Temple's inequality by Wick ordering in two dimensions

(a) A particle in two dimensions has H = −∇² + V with V = x⁴ + 2y⁴ + xy²/10 − xy/10 (ħ²/2m = 1). E₀ is its lowest energy. Enclose E₀ from the mean and variance of H in a Gaussian.
(b) As in (a), with V = x⁴ + 2y⁴ + xy²/10 + 4x² − xy/10.

Bounds are rounded outwards (lower ones down, upper ones up), and energy variances are rounded up. Gaps and percentages come from the rounded numbers as printed.

(a) The ground state is unchanged by every reversal of coordinates that keeps V; let E₁ be the next such level. With V₀ = 9x²/4 + 9y²/4,
  V − V₀ = (x² − y²/20 − 23/20)² + (799/400)(y² − 29/47)² + (1/10)(xy + y/2)² + (1/20)(x − y)² + y²/40 − 979/470
V₀'s first such excited state is the one that grows as x times its Gaussian, at 3/2 + 3/2 + 3 = 6, so E₁ ≥ 6 − 979/470 > 39/10 = ρ. If E₁ ≥ ρ, then (H − E₀)(H − ρ) ≥ 0, so a state of mean energy η < ρ and variance σ² gives Temple's bounds η − σ²/(ρ − η) ≤ E₀ ≤ η.

If a Gaussian φ² gives x the variance α, the Wick powers :x²: = x² − α, :x³: = x³ − 3αx and :x⁴: = x⁴ − 6αx² + 3α² are orthogonal, with ⟨(:xⁿ:)²⟩ = n!αⁿ. Mixed powers are their products. In them, the constant term of Hφ/φ is η and the rest gives σ².

Take φ = e^(−x² − y²), with variances (1/4, 1/4). Then
  Hφ/φ = x⁴ + 2y⁴ + xy²/10 − 4x² − xy/10 − 4y² + 4
    = :x⁴: + 2:y⁴: + (1/10):xy²: − (5/2):x²: − (1/10):xy: − :y²: + (1/40):x: + 41/16
  σ² = (3/32) + 2²(3/32) + (1/10)²(1/32) + (5/2)²(1/8) + (1/10)²(1/16) + (1/8) + (1/40)²(1/4) ≤ 1.38
with 57% of that from :x²:. So η = 41/16 and E₀ ≥ 41/16 − 1.38/(39/10 − 41/16) = 13103/8560 > 1.53.

Take φ = e^(−3x²/4 − y²), with variances (1/3, 1/4). Then
  Hφ/φ = x⁴ + 2y⁴ + xy²/10 − 9x²/4 − xy/10 − 4y² + 7/2
    = :x⁴: + 2:y⁴: + (1/10):xy²: − (1/4):x²: − (1/10):xy: − :y²: + (1/40):x: + 59/24
  σ² = (8/27) + 2²(3/32) + (1/10)²(1/24) + (1/4)²(2/9) + (1/10)²(1/12) + (1/8) + (1/40)²(1/3) ≤ 0.812
with 46% of that from :y⁴:. So η = 59/24 and E₀ ≥ 59/24 − 0.812/(39/10 − 59/24) > 1.89.

So 1.89 ≤ E₀ ≤ 2.46, a gap of 24% of the zero-point energy (2.40). Numerically (uncertified) E₀ ≈ 2.396. On the same scale the lower bounds 1.53 and 1.89 miss it by 36% and 21%, and the upper bounds 2.57 and 2.46 by 7.3% and 2.7%.

(b) With V₀ = 4x² + 9y²/4,
  V − V₀ = (x² − y²/10 − y/10 − 1/10)² + (199/100)(y² − 5x/199 − y/199 − 247/398)² + (1/5)(xy + x/2 + y/2 − 1/4)² + (148/995)(x − 25y/74 − 3/74)² + (91/740)(y + 5/91)² − 1437/1820
V₀'s first such excited state is the one that grows as y times its Gaussian, at 2 + 3/2 + 3 = 13/2, so E₁ ≥ 13/2 − 1437/1820 > 57/10 = ρ.

Take φ = e^(−x² − y²), with variances (1/4, 1/4). Then
  Hφ/φ = x⁴ + 2y⁴ + xy²/10 − xy/10 − 4y² + 4
    = :x⁴: + 2:y⁴: + (1/10):xy²: + (3/2):x²: − (1/10):xy: − :y²: + (1/40):x: + 57/16
  σ² = (3/32) + 2²(3/32) + (1/10)²(1/32) + (3/2)²(1/8) + (1/10)²(1/16) + (1/8) + (1/40)²(1/4) ≤ 0.877
with 43% of that from :y⁴:. So η = 57/16 and E₀ ≥ 57/16 − 0.877/(57/10 − 57/16) > 3.152.

Take φ = e^(−5x²/4 − y²), with variances (1/5, 1/4). Then
  Hφ/φ = x⁴ + 2y⁴ + xy²/10 − 9x²/4 − xy/10 − 4y² + 9/2
    = :x⁴: + 2:y⁴: + (1/10):xy²: − (21/20):x²: − (1/10):xy: − :y²: + (1/40):x: + 709/200
  σ² = (24/625) + 2²(3/32) + (1/10)²(1/40) + (21/20)²(2/25) + (1/10)²(1/20) + (1/8) + (1/40)²(1/5) ≤ 0.628
with 60% of that from :y⁴:. So η = 709/200 and E₀ ≥ 709/200 − 0.628/(57/10 − 709/200) > 3.253.

So 3.253 ≤ E₀ ≤ 3.545, a gap of 8.4% of the zero-point energy. Numerically (uncertified) E₀ ≈ 3.4947. On the same scale the lower bounds 3.152 and 3.253 miss it by 9.8% and 6.9%, and the upper bounds 3.563 and 3.545 by 2.0% and 1.4%.